Effective mass along ∇z from the ground state's density, in an orthorhombic lattice with space group Pban

In the infinite continuum, H = −∇² + (∇²√ρ)/√ρ has ground state √ρ, where

ρ = 1 + 0.2 C₁ + 0.35 C₂ + 0.5 C₃
C₁ = cos z
C₂ = sin x sin y
C₃ = sin 2x cos y sin z

The coordinates are the phases of the reciprocal basis vectors, in which ∇² = ∂x² + 1.5∂y² + 2∂z². For small k along ∇z the lowest band is φ|k|². Bound φ = m/m*, which is also a mean-field condensate's superfluid fraction at this density.

Bounds are rounded outwards (lower ones down, upper ones up). Percentages come from the printed numbers.

For periodic u, the state √ρ exp(iκ(z + u)) has energy κ²J, where J = ⟨ρ|∇(z + u)|²⟩ is a mean over the cell. The best u is exact to order κ², so φ = min J/2. Subdividing the cell proves 0.39 ≤ ρ ≤ 1.61, so φ ≥ 0.39. By Cauchy–Schwarz, any conserved current also gives a lower bound. A uniform one gives φ ≥ 1/⟨1/ρ⟩ ≥ 0.90, and straight streamlines (Leggett) the mean of each line's harmonic mean, φ ≥ 0.94. At fixed z, ρ averages to 1 + 0.2 cos z, so the best u(z) gives the harmonic mean of that, φ ≤ 0.980.

Any u has a residual r = ∇·ρ∇(z + u), and correcting it would lower J by exactly ⟨r (−∇·ρ∇)⁻¹ r⟩. Replacing ρ there by its extremes puts the minimum between J − R/0.39 and J − R/1.61, where R = ⟨r (−∇²)⁻¹ r⟩. These eleven waves are needed, with −∇²f = tf:

wave | t | mean square
f₁ = sin z | 2 | 1/2
f₂ = sin 2x cos y cos z | 7.5 | 1/8
f₃ = sin x sin y sin z | 4.5 | 1/8
f₄ = sin 2x cos y | 5.5 | 1/4
f₅ = sin 2z | 8 | 1/2
f₆ = cos x sin 2y cos z | 9 | 1/8
f₇ = sin 2x cos y cos 2z | 13.5 | 1/8
f₈ = cos 2y sin 2z | 14 | 1/4
f₉ = cos 3x sin 2y cos z | 17 | 1/8
f₁₀ = cos 4x sin 2z | 24 | 1/4
f₁₁ = cos 4x cos 2y sin 2z | 30 | 1/8

∇z·∇C₁ = −2 f₁, ∇z·∇C₂ = 0 and ∇z·∇C₃ = 2 f₂. So u = 0 has r = −0.4 f₁ + f₂ and R = 0.4²×(1/2)/2 + 1²×(1/8)/7.5 ≈ 0.056667, giving 0.927 ≤ φ ≤ 0.983, which gains nothing from below. Next vary u in f₁ and f₂.

−∇·(C₁∇f₁) = 2 f₅
−∇·(C₂∇f₁) = 2 f₃
−∇·(C₃∇f₁) = −2 f₇
−∇·(C₁∇f₂) = (11/4) f₄ + (19/4) f₇
−∇·(C₂∇f₂) = (7/4) f₆ − (11/4) f₉
−∇·(C₃∇f₂) = (1/2) f₅ + (7/8) f₈ − (3/2) f₁₀ − (15/8) f₁₁

With coefficients c₁ and c₂, J = 2 + 0.4 c₁ − 0.25 c₂ + c₁² + 0.9375 c₂². Near its minimum, u = −0.2 f₁ + 0.13 f₂ has J ≈ 1.94334 and
r = 0.025 f₂ + 0.14 f₃ − 0.0715 f₄ + 0.0475 f₅ − 0.079625 f₆ − 0.3235 f₇ − 0.056875 f₈ + 0.125125 f₉ + 0.0975 f₁₀ + 0.121875 f₁₁.
Then R ≈ 0.00232 (its largest parts being 42% from f₇, 23% from f₃ and 10% from f₄), so 0.9686 ≤ φ ≤ 0.9710. The best u has the symmetry of ∇z·∇ρ, and all such waves up to a cutoff give:

symmetrized waves in u | J/2 ≤ | φ ≥ | φ ≤ | width/(1 − φ) | time
6 with t ≤ 7.5 | 0.9713 | 0.9691 | 0.9708 | 5.7% | 0.8 ms
14 with t ≤ 13.5 | 0.97062 | 0.97001 | 0.97047 | 1.6% | 0.5 ms
31 with t ≤ 23 | 0.97048 | 0.97017 | 0.97041 | 0.81% | 0.8 ms
69 with t ≤ 37.5 | 0.970357 | 0.970332 | 0.970351 | 0.064% | 22 ms
155 with t ≤ 64.5 | 0.9703463 | 0.9703445 | 0.9703458 | 0.0044% | 20 ms
343 with t ≤ 108 | 0.97034543 | 0.97034537 | 0.97034542 | 0.00017% | 23 ms

So 1.03056084 ≤ m*/m ≤ 1.03056091. Second order in ρ − 1 gives 1 − 0.056667/2, which is provably too high, by about 4.5% of 1 − φ. Along ∇x, φ lies in [0.9696, 0.9697], so that direction is heavier. Along ∇y, φ lies in [0.9740, 0.9741], so that direction is lighter.

Changing the modulation gives:

ρ | second order | certified φ
1 + 0.1 C₁ + 0.175 C₂ + 0.25 C₃ | 0.9929 | [0.9928, 0.9929]
1 + 0.35 C₂ + 0.5 C₃ | 0.9917 | [0.9913, 0.9914]
1 + 0.2 C₁ + 0.5 C₃ | 0.9717 | [0.9708, 0.9709]
1 + 0.2 C₁ + 0.35 C₂ | 0.9800 | [0.9794, 0.9795]